Hydrogen in a hard sphere with a rhombic field

In atomic units and without spin, H = ½p² − 1/r + 20(x² − y²) in the continuum ball r < 1, with ψ = 0 at its wall. Enclose E, the lowest level with L_z ≡ 0 mod 2, even parity in y and even parity in z. Levels are counted within that sector.

Bounds are rounded outwards (lower ones and floors down, upper ones up). Gaps come from the printed numbers.

Split off U = 20(x² − y²), which is at least −20 in the ball. The rest separates, and local energies bound its first levels:
level | orbital (m) | at least | with U = −20
1 | 1s | 2.37 | −17.63
2 | 3d (0) | 14.96 | −5.04
3 | 3d (2) | 14.96 | −5.04
4 | 2s | 16.57 | −3.43
5 | 5g (0) | 32.03 | 12.03

Try f = (1 − r)Y(0, 0), where Y(ℓ, m) are normalized spherical harmonics with Condon–Shortley signs, taken real and going as cos mφ.
  (x² − y²)Y(0, 0) = r²[(2√15/15)Y(2, 2)], and ⟨r²⟩ = 2/7.
With ⟨½p²⟩ = 5 and ⟨1/r⟩ = 5/2, E ≤ 5 − 2.5 ≤ 2.50, and the variance is 16.45. Temple's bound E ≥ ⟨H⟩ − variance/(ρ − ⟨H⟩) needs a floor ρ under level 2 but above ⟨H⟩, and −5.04 is too low.

To raise it, replace U by sU − 20(1 − s), so that every level rises with s. A floor ρ for one level then stays valid at larger s. There, each negative root of (H − ρ)v = μ(H − ρ)²v in a basis gives a floor ρ + 1/μ for one of the levels below (Lehmann). With 168 polynomials, and each s chosen beforehand from their Ritz values:
s | floor used | new floors, from level 1 | seconds, given the matrices
0.65 | 12.03 for level 5 | −4.99, 5.32, 8.47, 11.23 | 0.009
0.75 | 11.23 for level 4 | −3.12, 6.87, 10.44 | 0.009
0.95 | 10.44 for level 3 | 0.56, 9.96 | 0.008
With ρ = 9.96 as the floor for level 2, the single function f gives E ≥ 2.500 − 16.45/7.46 ≥ 0.2. Two orthogonal functions, each normalized, do better:
function | row of H | row of H² | coefficient
(1 − r)Y(0, 0) | 2.50, 3.56 | 22.70, 74.83 | 10
r²(1 − r)Y(2, 2) | 3.56, 16.50 | 74.83, 472.73 | −1
That mixture has ⟨H⟩ ≈ 195.3/101 ≈ 1.93, ⟨H²⟩ ≈ 1246.13/101 ≈ 12.34 and variance 8.62, so 0.8 ≤ E ≤ 2.0.

Lehmann's lower bound is Temple's for the best mixture. Here it and Ritz's upper bound use polynomials in r, x, y and z that vanish at the wall, and Δ ≈ 9.27 is the distance to level 2.
degree | functions | Lehmann from 9.96 | Ritz | gap/Δ | seconds, given the matrices
1 | 1 | 0.2 | 2.6 | 0.26 | 0.003
2 | 2 | 0.9 | 2.4 | 0.16 | 0.003
3 | 5 | 1.24 | 1.60 | 0.039 | 0.003
4 | 8 | 1.424 | 1.524 | 0.011 | 0.003
5 | 14 | 1.440 | 1.481 | 0.0044 | 0.003
7 | 30 | 1.4703 | 1.4732 | 3.1e-4 | 0.004
9 | 55 | 1.472882 | 1.472929 | 5.1e-6 | 0.005
11 | 91 | 1.47292611 | 1.47292644 | 3.6e-8 | 0.007
The first floor, −5.04, is below E itself.

The best function has ⟨x² − y²⟩ ≈ −0.0993 (f has 0), and its largest weights are 0.9221 on Y(0, 0), 0.0726 on Y(2, 2), 0.0037 on Y(2, 0), 0.0015 on Y(4, 4) and 7.6e-5 on Y(4, 2) (uncertified).

Scaling the applied field:
factor | steps in s | level 2's floor before | after | lower | upper
0.1 | 1 | 12.96 | 13.89 | 2.3658 | 2.3659
0.3 | 1 | 8.96 | 13.86 | 2.3004 | 2.3005
0.7 | 2 | 0.96 | 12.09 | 1.9554 | 1.9555
1 | 3 | −5.04 | 9.96 | 1.4729 | 1.4730
1.3 | 7 | −11.04 | 9.43 | 0.7459 | 0.7460